16 strictly correlated electrons in a Gaussian cloud

In continuous three-dimensional space, 16 electrons have a density ρ ∝ exp(−r²). Pairs at distance d repel with w = 1/d. V is the least mean repulsion of any plan, a joint distribution of the 16 positions with density ρ.

Bounds on V are rounded outwards (lower ones down, upper ones up), and percentages come from the printed numbers unless stated otherwise. Each ⟨1/r⟩_k is rounded up.

A simple plan puts electron k in the k-th concentric shell of unit charge, in a random direction. By Newton's theorem it sees the inner ones as central charges, so V ≤ Σ(k − 1)⟨1/r⟩_k ≤ 1·1.92 + 2·1.57 + 3·1.37 + 4·1.23 + 5·1.12 + 6·1.03 + 7·0.954 + 8·0.889 + 9·0.830 + 10·0.776 + 11·0.724 + 12·0.672 + 13·0.619 + 14·0.559 + 15·0.466 ≤ 93.8.

Upper bounds. The mean number N(r) within r is 1, 2, … at r = 0.455, 0.588, 0.690, 0.779, 0.859, 0.936, 1.01, 1.09, 1.17, 1.25, 1.33, 1.43, 1.55, 1.69, 1.91. Cut ρ into 1600 thin shells of equal weight, deal them into 100 equally likely configurations, optimize each one's angles and rotate it at random. Placing electrons at N(r) = t, 1 + t, 2 + t, … for 0 < t < 1 gives V ≤ 81.708, the zigzag t, 2 − t, 2 + t, 4 − t, 4 + t, … gives 81.610, and annealing the deal gives 81.590 (8 s).

Lower bounds. Suppose w ≥ g = u(r) + u(r′) + Σ_{l≤L} K_l(r, r′) P_l(cos θ) at all radii and mutual angles θ, where each kernel K_l is positive semidefinite. Summed over all pairs and self-pairs, its term is a sum of squared multipole moments, which average at least those of ρ (zero for l > 0). So V ≥ 15∫ρu + ½∬ρρK₀ − ½Σ∫ρK_l(r, r). A semidefinite program finds g in 20 radial splines, and interval arithmetic checks it everywhere, lowering it slightly where needed. Gaps to the best plan are relative to its repulsion:
L | unknowns | V ≥ | gap | time | g at r = r′ = 1.1
0 | 210 | 58.323 | 29% | 5 s | 0.455
1 | 420 | 76.211 | 6.6% | 8 s | 0.641 + 0.281 cos θ
2 | 630 | 79.836 | 2.1% | 8 s | 0.701 + 0.375 cos θ + 0.129 P₂
3 | 840 | 81.289 | 0.37% | 11 s | 0.741 + 0.449 cos θ + 0.216 P₂ + 0.078 P₃
4 | 1050 | 81.507 | 0.10% | 13 s | 0.757 + 0.480 cos θ + 0.259 P₂ + 0.111 P₃ + 0.030 P₄
6 | 1470 | 81.509 | 0.099% | 20 s | 0.758 + 0.482 cos θ + 0.262 P₂ + 0.113 P₃ + 0.031 P₄ + 0.001 P₅
Terms of g under 0.0005 in size are left out.

So 81.509 ≤ V ≤ 81.590. What follows is uncertified. In the best plan, multipole fluctuations account for 6% of the unrounded gap (l = 1), 10% (l = 2), 5% (l = 3) and 7% (l = 4). The rest is any other l, w − g on the plan's pairs, and discretization.

The bound's derivative approximates the Kantorovich potential v = δV/δρ; a trap −v would balance the repulsion. The last three columns are averages over the best plan, for an electron at r and for the count within r:
r | N(r) | ρ | v − v(2.3) | r² × outward force | distance to nearest neighbour | count's variance
0.26 | 0.20 | 2.7 | 8.62 | 0.18 | 0.79 | 0.2
0.38 | 0.61 | 2.5 | 8.25 | 0.53 | 0.77 | 0.3
0.62 | 2.29 | 2.0 | 7.21 | 1.93 | 0.83 | 0.6
0.77 | 3.90 | 1.6 | 6.43 | 3.24 | 0.86 | 0.2
0.9 | 5.52 | 1.3 | 5.71 | 4.57 | 0.87 | 0.4
1 | 6.84 | 1.1 | 5.15 | 5.55 | 0.90 | 1.2
1.2 | 9.43 | 0.68 | 4.08 | 7.41 | 0.98 | 2.0
1.3 | 10.61 | 0.53 | 3.57 | 8.28 | 1.1 | 1.2
1.4 | 11.68 | 0.40 | 3.10 | 9.03 | 1.1 | 0.5
1.7 | 14.03 | 0.16 | 1.84 | 10.90 | 1.2 | 0.2
2.1 | 15.49 | 0.035 | 0.525 | 12.44 | 1.5 | 0.3
2.3 | 15.77 | 0.014 | 0 | 12.94 | 1.7 | 0.2

How closely the rounded series for g follow w at r = r′ = 1.1:
θ | w | L = 1 | L = 2 | L = 4 | L = 6
15° | 3.482 | 0.912 | 1.179 | 1.563 | 1.572
30° | 1.756 | 0.884 | 1.106 | 1.371 | 1.376
45° | 1.188 | 0.840 | 0.998 | 1.129 | 1.131
60° | 0.909 | 0.782 | 0.872 | 0.907 | 0.908
75° | 0.747 | 0.714 | 0.747 | 0.744 | 0.744
90° | 0.643 | 0.641 | 0.637 | 0.639 | 0.639
105° | 0.573 | 0.568 | 0.552 | 0.572 | 0.572
120° | 0.525 | 0.501 | 0.497 | 0.525 | 0.525
150° | 0.471 | 0.398 | 0.457 | 0.468 | 0.469
180° | 0.455 | 0.360 | 0.455 | 0.455 | 0.455

Each program's dual is a relaxed pair distribution. In any plan 16 + 2⟨Σ_{i<j} P_l(cos θ)⟩ is a mean square, but these distributions need to keep it nonnegative only for l ≤ L:
l | L = 1 | L = 2 | L = 4 | L = 6 | plan
1 | 0.2 | 0.04 | 0.1 | 0.1 | 0.05
2 | −100 | 1.6 | 0.2 | 0.3 | 0.3
3 | 38 | −94 | 4 | 4 | 5
4 | 97 | 101 | 3.0 | 3 | 2.6
5 | −10 | 6 | −4 | 1.8 | 1.2
6 | −44 | 73 | 74 | 70 | 63